Confining the equilibrium size of ¹Σu⁺ in two electrons on two charges 3/2

Two electrons move in the continuum around fixed point charges: X(1) and X(2) are a distance R apart. In atomic units Ĥ = h₁ + h₂ + 1/r₁₂ + C/R, with h = −∇²/2 − (3/2)/r_X(1) − (3/2)/r_X(2). Here C/R is the centres' exact repulsion, so C is 2.25. The point group is D∞h, of whose rotations about the z axis only multiples of 45° are used to sort the states. E(R) is the lowest level in ¹Σu⁺ (transforming like z). Where is its minimum?

Bounds are rounded outwards (lower ones down, upper ones up), and each chord's constant term comes from its rounded slope. Gaps and the percentage come from the printed numbers, and the gaps are rounded up.

At each size, h is replaced by certified lower bounds on its levels, and 1/r₁₂ by the smaller (Q r₁₂ Q)⁻¹ on a set Q of orbital pairs. That is Bazley's lower bound on E, and it also gives a ρ below the next level. A normalized ψ of K correlated Gaussians gives the upper bound λ, with residual r = (Ĥ − λ)ψ. For a shift c that makes Ĥ + c positive, (Ĥ − E)(Ĥ − ρ)/(Ĥ + c) ≥ 0. This weighted form of Temple's inequality puts E within the gap μ(ρ + c)/(ρ − λ) of λ, for a certified μ ≥ ⟨r|(Ĥ + c)⁻¹|r⟩, rounded up far enough to cover the rounding of λ. An uncertified scan with a small basis locates the well and guides the choice of sizes. At R = 2.85, where ρ = −1.260 and c = 6.211:

K | λ | weighted gap
8 | −1.683 | 0.0133·4.951/0.423 ≤ 0.156
16 | −1.6889 | 0.00230·4.951/0.4289 ≤ 0.0266
32 | −1.68995 | 0.000307·4.951/0.42995 ≤ 0.00354
64 | −1.690069 | 1.92×10⁻⁵·4.951/0.430069 ≤ 0.000222
128 | −1.6900761 | 1.87×10⁻⁶·4.951/0.4300761 ≤ 0.0000216
256 | −1.69007672 | 2.61×10⁻⁷·4.951/0.43007672 ≤ 0.00000301

The well's lowest upper bound is U = −1.69007672, at R = 2.85. Other sizes, each with its own c, can do with fewer Gaussians where they lie well above that:

R | Bazley | ρ | K | λ | weighted gap | best lower bound L | seconds
0.7 | −0.5471 | −0.238 | 8 | −0.516 | 0.0307·7.548/0.278 ≤ 0.834 | −0.5471 | 11
1.6 | −1.5938 | −1.155 | 32 | −1.54590 | 0.000446·5.239/0.39090 ≤ 0.00598 | −1.55188 | 11
2.25 | −1.7202 | −1.233 | 64 | −1.669415 | 2.26×10⁻⁵·4.967/0.436415 ≤ 0.000258 | −1.669673 | 12
2.57 | −1.7376 | −1.249 | 64 | −1.686487 | 2.08×10⁻⁵·5.076/0.437487 ≤ 0.000242 | −1.686729 | 11
2.72 | −1.7396 | −1.255 | 128 | −1.6894081 | 1.87×10⁻⁶·5.118/0.4344081 ≤ 0.0000221 | −1.6894302 | 20
2.79 | −1.7404 | −1.258 | 256 | −1.68995650 | 3.97×10⁻⁷·5.136/0.43195650 ≤ 0.00000473 | −1.68996123 | 51
2.818 | −1.7400 | −1.259 | 256 | −1.69005050 | 2.91×10⁻⁷·4.943/0.43105050 ≤ 0.00000334 | −1.69005384 | 52
2.83 | −1.7398 | −1.259 | 256 | −1.69007021 | 3.45×10⁻⁷·4.946/0.43107021 ≤ 0.00000396 | −1.69007417 | 50
2.85 | −1.7397 | −1.260 | 256 | −1.69007672 | 2.61×10⁻⁷·4.951/0.43007672 ≤ 0.00000301 | −1.69007973 | 58
2.858 | −1.7398 | −1.260 | 256 | −1.69007025 | 3.20×10⁻⁷·4.953/0.43007025 ≤ 0.00000369 | −1.69007394 | 37
2.87 | −1.7404 | −1.262 | 256 | −1.69005114 | 2.98×10⁻⁷·4.955/0.42805114 ≤ 0.00000345 | −1.69005459 | 45
2.9 | −1.7415 | −1.264 | 256 | −1.68995513 | 3.15×10⁻⁷·4.961/0.42595513 ≤ 0.00000367 | −1.68995880 | 57
2.97 | −1.7390 | −1.265 | 128 | −1.6894800 | 1.69×10⁻⁶·4.978/0.4244800 ≤ 0.0000199 | −1.6894999 | 16
3.13 | −1.7304 | −1.272 | 64 | −1.687259 | 1.95×10⁻⁵·5.01/0.415259 ≤ 0.000236 | −1.687495 | 11
3.5 | −1.7203 | −1.287 | 64 | −1.677978 | 1.81×10⁻⁵·5.071/0.390978 ≤ 0.000235 | −1.678213 | 14
4.4 | −1.6871 | −1.317 | 32 | −1.64631 | 0.000224·5.172/0.32931 ≤ 0.00352 | −1.64983 | 9.6
6.5 | −1.6290 | −1.380 | 32 | −1.58613 | 0.000164·5.274/0.20613 ≤ 0.00420 | −1.59033 | 11
10 | −1.5850 | −1.394 | 32 | −1.54113 | 6.19×10⁻⁵·5.381/0.14713 ≤ 0.00227 | −1.54340 | 9.8
17 | −1.5543 | −1.397 | 32 | −1.50948 | 2.68×10⁻⁵·5.471/0.11248 ≤ 0.00131 | −1.51079 | 12

Scaling lengths by R turns R²Ĥ into a kinetic energy plus R times a fixed potential, so R²E is concave and lies above its chords. Between sizes a and b, R²(E − U) is therefore at least its own chord less |U|(R − a)(b − R). Give each size with L > U the reach w = R√((L − U)/|U|), rounded down. By Cauchy–Schwarz, E stays above U between two sizes whose reaches add up to more than the step between them:

R | L − U | w | w + next w, against the step
0.7 | 1.14297672 | 0.575 | 1.032 > 0.9
1.6 | 0.13819672 | 0.457 | 0.704 > 0.65
2.25 | 0.02040372 | 0.247 | 0.361 > 0.32
2.57 | 0.00334772 | 0.114 | 0.1671 > 0.15
2.72 | 0.00064652 | 0.0531 | 0.0761 > 0.07
2.79 | 0.00011549 | 0.023 | 0.0333 > 0.028
2.818 | 0.00002288 | 0.0103 | 0.01377 > 0.012
2.83 | 0.00000255 | 0.00347 | —
2.85 | −0.00000301 | no reach | —
2.858 | 0.00000278 | 0.00366 | 0.01396 > 0.012
2.87 | 0.00002213 | 0.0103 | 0.0345 > 0.03
2.9 | 0.00011792 | 0.0242 | 0.079 > 0.07
2.97 | 0.00057682 | 0.0548 | 0.1768 > 0.16
3.13 | 0.00258172 | 0.122 | 0.415 > 0.37
3.5 | 0.01186372 | 0.293 | 0.971 > 0.9
4.4 | 0.04024672 | 0.678 | 2.248 > 2.1
6.5 | 0.09974672 | 1.57 | 4.51 > 3.5
10 | 0.14667672 | 2.94 | 8.47 > 7
17 | 0.17928672 | 5.53 | —

For small R, uniting the centres and dropping the electrons' repulsion (1s², charge 3) gives E ≥ −9 + 2.25/R, which is at least −1.50 up to R = 0.3. Its reach there is 0.1, and 0.675 > 0.4 joins it to R = 0.7. Over R ≤ 17, then, E is lowest between R = 2.83 and 2.858 (±0.49%), which proves a local minimum. The chords there, rounded down to R²E ≥ 13.63768354 − 9.60187935R and 13.74935808 − 9.64106340R, keep E above −1.6900981 and −1.6900808, so that minimum is in [−1.6900981, −1.69007672]. Reaching R = 17 from there costs at least 0.17928672. The minimum is at least 0.5599019 above separated centres with one 1s electron on a charge 3/2 and one 1s electron on another charge 3/2 (−9/8 − 9/8 = −2.25). Bazley's bounds alone first exceed U at R = 1.6 and 4.4, going outwards.